Choosing moments to bound the energy of a triakis tetrahedron in the Hubbard model

The eight sites have one orbital each, and the 18 bonds are 1–2–3–4, 1–3, 1–4, 1–5, 1–6, 1–7, 2–4, 2–5, 2–6, 2–8, 3–5, 3–7, 3–8, 4–6, 4–7 and 4–8. The Hamiltonian is H = −t Σ hᵢⱼ + Σ εᵢnᵢ + U Σ nᵢ↑nᵢ↓, where hᵢⱼ = Σσ (c†ᵢσ cⱼσ + h.c.) hops along a bond. Here t = 1 and U = 8, so energies are in units of t. The site energy εᵢ is 3 on sites 1, 2, 3 and 4, and 0 elsewhere.

E₀ is the lowest energy of this finite lattice model with eight electrons. Which of 11 families of constraints raise a lower bound on it most?

Bounds are rounded outwards (lower ones down, upper ones up), and in the table of candidates, shares between 1.5% and 2% are rounded down. Unless stated otherwise, gaps and percentages come from the printed numbers.

The one-electron levels are −3, −0.236 (three times), 3 and 4.236 (three times), so eight free electrons close a shell below a gap of 3.236, at a total of −7.42. With the interaction, the best determinant found, which breaks spin symmetry with |n↑ − n↓| up to 0.88, gives E₀ ≤ 8.8899, and a Lanczos vector of spin 0 over 4900 determinants gives E₀ ≤ 7.8198. Their difference, 1.0701, serves as the correlation energy.

A ground state makes the matrix ⟨A†B⟩ positive semidefinite for A, B in any list of operators, and has ⟨A†(Σnᵢ − 8)⟩ = 0, so the least ⟨H⟩ under these conditions is a lower bound. The first list has 1, cᵢσ, nᵢ, nᵢ↑nᵢ↓, cᵢ↑cᵢ↓, the spins Sᵢ and their adjoints. Averaging over spin rotations and the 24 permutations of the sites that preserve H leaves 30 unknown moments, and the bound is −1.1142. No state has the optimal moments found. They make site 1 empty, single and double with probabilities p₀ = 0.000, p₁ = 1.000 and p₂ = 0.000, for which Cauchy–Schwarz limits √(⟨h₁₂⟩² + ⟨h₁₃⟩² + ⟨h₁₄⟩² + ⟨h₁₅⟩² + ⟨h₁₆⟩² + ⟨h₁₇⟩²) to √(8p₁)(√p₀ + √p₂) = 0.00, yet they have √(0.346² + 0.346² + 0.346² + 0.920² + 0.920² + 0.920²) = 1.70.

At site 5 the equations of motion are
  [c₅↑, H] = −c₁↑ − c₂↑ − c₃↑ + 8n₅↓c₅↑,
  [n₅↓c₅↑, H] = 8n₅↓c₅↑ − (n₅↓c₁↑ − S⁻₅c₁↓ + c†₁↓c₅↑c₅↓) − (n₅↓c₂↑ − S⁻₅c₂↓ + c†₂↓c₅↑c₅↓) − (n₅↓c₃↑ − S⁻₅c₃↓ + c†₃↓c₅↑c₅↓).
They suggest some of these 11 candidates, each taken together with adjoints, spin-rotated images and i ↔ j:
- Hubbard operators: nᵢ↓cᵢ↑ on the 8 sites
- spin-flip hops: c†ᵢ↑cⱼ↓ on the 18 bonds
- singlet pairs: cᵢ↑cⱼ↓ − cᵢ↓cⱼ↑ on the 18 bonds
- spin-dressed electrons: Sᶻᵢcⱼ↑ + S⁻ᵢcⱼ↓ on the 18 bonds
- charge-dressed electrons: nᵢcⱼ↑ on the 18 bonds
- exchange operators: Sᵢ·Sⱼ on the 18 bonds
- spin twists: Sᵢ×Sⱼ on the 18 bonds
- distant spin dressings: Sᶻᵢcₖ↑ + S⁻ᵢcₖ↓ on the 10 pairs i, k two bonds apart
- distant pairs: cᵢσ cₖσ′ on the 10 pairs i, k two bonds apart
- two-site density matrices: ρ ⪰ 0 on the 18 bonds
- three-site density matrices: ρ ⪰ 0 on the 40 connected triples

Each round tries every candidate left. The table gives the share of the remaining gap that it closes, and the best is kept. A row ends when its family is kept. Nothing tried in round 6 reaches 2%, so we stop there. Figures for sets whose bounds aren't printed use unrounded values.

candidate | round 1 | round 2 | round 3 | round 4 | round 5 | round 6
Hubbard operators | 77%
spin-flip hops | 0% | 0% | 0% | 0% | 0% | 0%
singlet pairs | 51% | 0% | 0% | 0% | 0% | 0%
spin-dressed electrons | 0% | 71%
charge-dressed electrons | 52% | 15% | 10% | 3%
exchange operators | 0% | 0% | 0% | 0.3% | 0.1% | 0.1%
spin twists | 0% | 0% | 0% | 0% | 0% | 0%
distant spin dressings | 0% | 21% | 30%
distant pairs | 26% | 0% | 0% | 0% | 0% | 0%
two-site density matrices | 33% | 1.9% | 0% | 0.1% | 0% | 0%
three-site density matrices | 72% | 34% | 4% | 1.6% | 2%

round | added | moments | largest block | seconds for the kept set | E₀ ≥ | gap/correlation energy
1 | Hubbard operators | 40 | 4 | 0.03 | 5.7762 | 191%
2 | spin-dressed electrons | 92 | 13 | 0.05 | 7.2243 | 56%
3 | distant spin dressings | 138 | 18 | 0.1 | 7.4008 | 39%
4 | charge-dressed electrons | 223 | 27 | 0.4 | 7.4151 | 38%
5 | three-site density matrices | 333 | 27 | 0.4 | 7.4248 | 37%

The spin-dressed electrons work together with the Hubbard operators: they raise the bound by under 0.001 in round 1, but by 1.4481 in round 2. Once the Hubbard operators are in, the gain from three-site density matrices falls from 6.467 to 0.693. Leaving one family out of the final set multiplies its gap by 4.3 (Hubbard operators), 2.6 (spin-dressed electrons), 1.32 (distant spin dressings), 1.04 (charge-dressed electrons) and 1.02 (three-site density matrices).

Here are some uncertified moments of the optima found, beside the symmetry-averaged trial state's. Spin correlations are left out where the energy needn't fix them yet.

moment | round 1 | round 2 | round 5 | trial state
⟨n₁⟩ | 0.928 | 0.903 | 0.902 | 0.907
⟨n₅⟩ | 1.071 | 1.097 | 1.098 | 1.093
⟨n₁↑n₁↓⟩ | 0.039 | 0.046 | 0.047 | 0.047
⟨n₅↑n₅↓⟩ | 0.092 | 0.124 | 0.127 | 0.127
⟨h₁₂⟩ | 0.368 | 0.292 | 0.272 | 0.211
⟨h₁₅⟩ | 0.614 | 0.607 | 0.613 | 0.613
⟨S₁·S₂⟩ | – | −0.001 | 0.057 | 0.095
⟨S₁·S₅⟩ | – | −0.221 | −0.195 | −0.236

With the multipliers checked in interval arithmetic, the families kept give 7.4248 ≤ E₀ ≤ 7.8198. For other values of U, here is the bracket with the first list and Hubbard operators, and the share of it that one more family closes.

U | −8 | −2 | 1 | 2 | 4 | 16
E₀ ≤ | −34.643 | −13.537 | −4.606 | −1.995 | 2.509 | 10.003
E₀ ≥ | −34.710 | −13.564 | −4.623 | −2.078 | 1.981 | 8.181
spin-flip hops | 0% | 0% | 0% | 0% | 0% | 0%
singlet pairs | 0% | 0% | <0.1% | 0% | 0% | <0.1%
spin-dressed electrons | 50% | 63% | 71% | 70% | 69% | 84%
charge-dressed electrons | 55% | 62% | 56% | 49% | 32% | 15%
exchange operators | <0.1% | <0.1% | 0% | 0% | 0% | 0%
spin twists | 0% | <0.1% | 0% | 0% | 0% | 0%
distant spin dressings | 31% | 46% | 50% | 48% | 40% | 12%
distant pairs | <0.1% | <0.1% | 0% | 0% | 0% | 0%
two-site density matrices | <0.1% | 0% | 0% | 0% | 0% | 8%
three-site density matrices | 45% | 41% | 38% | 35% | 33% | 49%